Certified bond orders and charges of a C₁₂H₁₀ non-Kekulé diradical with two pentagons in the Hubbard model

The molecule is C₁₂H₁₀, with the SMILES [CH2]C1=CC(=C)C2=C1C([CH2])=CC2=C. Its 12 carbons, numbered in that order, have one π orbital each, and the 13 bonds are 1–2–3–4–5, 6–7–8–9, 10–11–12, 2–7, 4–6, 6–11 and 8–10. The Hamiltonian is H = −t Σ hᵢⱼ + U Σ nᵢ↑nᵢ↓, where hᵢⱼ = Σσ (c†ᵢσ cⱼσ + h.c.) hops along a bond. Here t = 1 and U = 2, so energies are in units of t.

Consider the lowest state of this finite lattice model with 12 π electrons and total spin S = Sᶻ = 0, or the equal mixture if there are several. We bound its expectation values of 11 local operators X, such as h₆₇, n₆, n₁↑n₁↓ and S₁·S₂. A bond's order is ⟨hᵢⱼ⟩/2.

Bounds are rounded outwards (lower ones down, upper ones up). Ratios and percentages come from the printed numbers.

The Hückel levels are −2.514, −1.732, −1.481, −1, −0.572, 0 (twice), 0.311, 1, 1.732, 2.086 and 2.170, so 12 free electrons leave an open shell, with two in the two orbitals at 0. A Lanczos vector of spin 0 over 853,776 determinants shows that the lowest singlet has ⟨H⟩ ≤ −9.8251, against −9.1397 for the best determinant found, a correlation energy of 0.6854. So that singlet's ⟨X⟩ lies between the least and greatest values over all moments that obey its ceiling on ⟨H⟩, make ⟨A†B⟩ a positive semidefinite matrix, and have ⟨A†Z⟩ = 0 for Z = Σnᵢ − 12 and the total Sᶻ and S⁺. They are also invariant under spin rotations and the four permutations of the atoms that preserve H. A and B run over 1, cᵢσ, nᵢ, nᵢ↑nᵢ↓, cᵢ↑cᵢ↓ and the spins Sᵢ and the families below, together with adjoints, spin-rotated images and i ↔ j.

level | added | moments | ⟨H⟩ ≥ | room under the ceiling | room/correlation energy | seconds for all X
1 | nᵢ↓cᵢ↑ on the 12 atoms | 202 | −10.6692 | 0.8441 | 123% | 2.1
2 | Sᶻᵢcⱼ↑ + S⁻ᵢcⱼ↓ on the 13 bonds | 415 | −10.1955 | 0.3704 | 54% | 6.9
3 | Sᶻᵢcₖ↑ + S⁻ᵢcₖ↓ on the 20 pairs i, k two bonds apart; c†ⱼ↓cᵢ↑cᵢ↓ on the 13 bonds; c†ᵢσ cⱼσ′ and cᵢσ cⱼσ′ on the 13 bonds | 1681 | −10.0087 | 0.1836 | 27% | 110
4 | stationarity conditions, ⟨[H, A†B]⟩ = 0, true of any eigenstate, for A and B of the form cᵢ↑ or nᵢ↓cᵢ↑ | 1719 | −10.0029 | 0.1778 | 26% | 120

Each end of each interval on ⟨X⟩ has its own verified certificate.

X | level 1 | level 2 | level 3 | level 4 | symmetry-averaged trial state
h₁₂ | [0.68, 1.73] | [0.90, 1.62] | [1.023, 1.534] | [1.115, 1.448] | 1.337
h₂₃ | [0.47, 1.35] | [0.64, 1.28] | [0.756, 1.222] | [0.839, 1.152] | 1.007
h₂₇ | [0.26, 1.26] | [0.43, 1.14] | [0.518, 1.037] | [0.621, 0.947] | 0.739
h₆₇ | [−0.20, 1.90] | [0.45, 1.77] | [0.720, 1.663] | [0.840, 1.515] | 1.365
h₆₇ − h₂₇ | [−1.24, 1.59] | [−0.57, 1.30] | [−0.252, 1.114] | [−0.064, 0.867] | 0.626
n₁ | [0.72, 1.24] | [0.79, 1.16] | [0.843, 1.101] | [0.921, 1.025] | 0.961
n₆ | [0.63, 1.43] | [0.79, 1.29] | [0.865, 1.206] | [0.937, 1.127] | 1.045
n₁↑n₁↓ | [0.00, 0.29] | [0.02, 0.23] | [0.041, 0.190] | [0.074, 0.148] | 0.108
n₆↑n₆↓ | [0.00, 0.48] | [0.05, 0.38] | [0.089, 0.319] | [0.129, 0.271] | 0.209
S₁·S₂ | [−0.66, 0.66] | [−0.46, −0.14] | [−0.401, −0.182] | [−0.357, −0.224] | −0.303
S₂·S₇ | [−0.64, 0.64] | [−0.28, 0.04] | [−0.198, 0.000] | [−0.185, −0.007] | −0.074

No level proves that bond 6–7 has a higher order than 2–7, that atom 6 has a negative π charge or that atom 1 has a positive π charge, as in the trial state. Subtracting level 4's intervals of h₆₇ and h₂₇ would give [−0.107, 0.894], 1.08 times as wide as bounding the difference itself. Stationarity narrows the intervals by 10% for S₂·S₇ up to 60% for n₁.

A worse trial state raises the ceiling. At level 3 the interval for h₂₇ then grows like this:

ceiling raised by | room | interval | width/√room
0 | 0.1836 | [0.518, 1.037] | 1.2
0.2 | 0.3836 | [0.399, 1.137] | 1.2
0.6 | 0.7836 | [0.233, 1.255] | 1.2
3 | 3.1836 | [−0.332, 1.415] | 0.98

From the first row to the third, the width goes as the room to the power 0.47, near the ½ expected if the least energy at fixed ⟨X⟩ is quadratic in ⟨X⟩.